Testing second-order perturbation theory for a linear rotor in an axial field

(a) A linear rotor has H = L² + V with V = −2 cos θ − (1/2) cos³θ, in units of its rotational constant. E₀ is its lowest energy. Let C be the energy through second order in P = V. First order is too high and the second-order term is negative, which suggests E₀ ≥ C. Prove or refute this.
(b) As in (a), with V = −2 cos θ − 4 cos³θ.

Bounds are rounded outwards (lower ones down, upper ones up), and in the proof C is rounded towards E₀. Gaps and percentages come from the rounded numbers as printed.

(a) The ground state has no node, so work among functions of θ alone. Here ∇²ψ = ψ″ + ψ′ cot θ, with weight sin θ. With c = cos θ ∈ [−1, 1], V = −c³/2 − 2c.

Without P = −c³/2 − 2c the state is φ = 1, at energy 0. Averaging over the normalized measure, ⟨cⁿ⁺²⟩/⟨cⁿ⟩ = (n + 1)/(n + 3) and odd moments vanish, so ⟨c²⟩ = 1/3, ⟨c⁴⟩ = 1/5 and ⟨c⁶⟩ = 1/7. Then the first order is ⟨−c³/2 − 2c⟩ = 0. The correction gφ solves −∇²g = c³/2 + 2c, and matching powers gives g = c³/24 + 9c/8. The second order is
  ⟨gP⟩ = ⟨−c⁶/48 − 31c⁴/48 − 9c²/4⟩ = −1/336 − 31/240 − 3/4 = −247/280
so C = −247/280 < −0.8821.

For real W(θ), integrating ‖ψ′ + Wψ‖² by parts gives H = A†A + U, with A = d/dθ + W and U = V + div W − W², where div W = W′ + W cot θ. As A†A ≥ 0, E₀ ≥ inf U, and a number lies under U if the difference can be written with no negative term. With W = a sin θ, U = −c³/2 + a²c² + (2a − 2)c − a², and inf U is largest near a = 0.863. For W = (7/8) sin θ,
  div W = 7c/4 and W² = 49/64 − 49c²/64
  U = −c³/2 + 49c²/64 − c/4 − 49/64
  U + 4/5 = −c³/2 + 49c²/64 − c/4 + 11/320 = (c − 1/5)²(181/320 − c/2) + (47/4000 − 3c/800) ≥ 0
so E₀ ≥ −4/5 = −0.8. That exceeds C, so the claim is true here.

Upper bound. The mean energy of any trial state is at least E₀. Take ψ = 1 + c, so that ψ′ = −sin θ. Averaging over the normalized measure, ⟨cⁿ⁺²⟩/⟨cⁿ⟩ = (n + 1)/(n + 3) and odd moments vanish, so ⟨c²⟩ = 1/3 and ⟨c⁴⟩ = 1/5. Then
  norm = ⟨c² + 2c + 1⟩ = 1/3 + 1 = 4/3
  kinetic = ⟨−c² + 1⟩ = −1/3 + 1 = 2/3
  potential = ⟨−c⁵/2 − c⁴ − 5c³/2 − 4c² − 2c⟩ = −1/5 − 4/3 = −23/15
and E₀ ≤ (2/3 − 23/15)/(4/3) = −13/20 = −0.65.

A more flexible state does better. Take ψ = 1 + c + c²/3, so that ψ′ = (−2c/3 − 1) sin θ. With ⟨c⁶⟩ = 1/7 as well,
  norm = ⟨c⁴/9 + 2c³/3 + 5c²/3 + 2c + 1⟩ = 1/45 + 5/9 + 1 = 71/45
  kinetic = ⟨−4c⁴/9 − 4c³/3 − 5c²/9 + 4c/3 + 1⟩ = −4/45 − 5/27 + 1 = 98/135
  potential = ⟨−c⁷/18 − c⁶/3 − 19c⁵/18 − 7c⁴/3 − 23c³/6 − 4c² − 2c⟩ = −1/21 − 7/15 − 4/3 = −194/105
and E₀ ≤ (98/135 − 194/105)/(71/45) = −1060/1491 < −0.7109.

So −0.8000 ≤ E₀ ≤ −0.7109, a gap of 5.0% of the zero-point energy (1.79). Numerically (uncertified) E₀ ≈ −0.71427. On the same scale the lower bound misses it by 4.8%, and the upper bounds −0.6500 and −0.7109 by 3.6% and 0.19%. C ≈ −0.88214 lies below the numerical E₀ by 9.4% of that scale.

(b) With c = cos θ ∈ [−1, 1], V = −4c³ − 2c.

Without P = −4c³ − 2c the state is φ = 1, at energy 0. Averaging over the normalized measure, ⟨cⁿ⁺²⟩/⟨cⁿ⟩ = (n + 1)/(n + 3) and odd moments vanish, so ⟨c²⟩ = 1/3, ⟨c⁴⟩ = 1/5 and ⟨c⁶⟩ = 1/7. Then the first order is ⟨−4c³ − 2c⟩ = 0. The correction gφ solves −∇²g = 4c³ + 2c, and matching powers gives g = c³/3 + 2c. The second order is
  ⟨gP⟩ = ⟨−4c⁶/3 − 26c⁴/3 − 4c²⟩ = −4/21 − 26/15 − 4/3 = −114/35
so C = −114/35 < −3.25.

With W = ac sin θ, U = a²c⁴ − 4c³ + (3a − a²)c² − 2c − a, and inf U is largest near a = 1.76. For W = 2c sin θ,
  div W = 6c² − 2 and W² = 4c² − 4c⁴
  U = 4c⁴ − 4c³ + 2c² − 2c − 2
  U + 3 = 4c⁴ − 4c³ + 2c² − 2c + 1 = 4c²(c − 1/2)² + (1 − c)² ≥ 0
so E₀ ≥ −3. That exceeds C, so the claim is true here.

Upper bound. Take ψ = 1 + c, so that ψ′ = −sin θ. Averaging over the normalized measure, ⟨cⁿ⁺²⟩/⟨cⁿ⟩ = (n + 1)/(n + 3) and odd moments vanish, so ⟨c²⟩ = 1/3 and ⟨c⁴⟩ = 1/5. Then
  norm = ⟨c² + 2c + 1⟩ = 1/3 + 1 = 4/3
  kinetic = ⟨−c² + 1⟩ = −1/3 + 1 = 2/3
  potential = ⟨−4c⁵ − 8c⁴ − 6c³ − 4c² − 2c⟩ = −8/5 − 4/3 = −44/15
and E₀ ≤ (2/3 − 44/15)/(4/3) = −17/10 = −1.7.

A more flexible state does better. Take ψ = 1 + 2c + c², so that ψ′ = (−2c − 2) sin θ. With ⟨c⁶⟩ = 1/7 as well,
  norm = ⟨c⁴ + 4c³ + 6c² + 4c + 1⟩ = 1/5 + 2 + 1 = 16/5
  kinetic = ⟨−4c⁴ − 8c³ + 8c + 4⟩ = −4/5 + 4 = 16/5
  potential = ⟨−4c⁷ − 16c⁶ − 26c⁵ − 24c⁴ − 16c³ − 8c² − 2c⟩ = −16/7 − 24/5 − 8/3 = −1024/105
and E₀ ≤ (16/5 − 1024/105)/(16/5) = −43/21 < −2.04.

So −3.00 ≤ E₀ ≤ −2.04, a gap of 25% of the zero-point energy (3.83). Numerically (uncertified) E₀ ≈ −2.168. On the same scale the lower bound misses it by 22%, and the upper bounds −1.70 and −2.04 by 12% and 3.3%. C ≈ −3.257 lies below the numerical E₀ by 28% of that scale.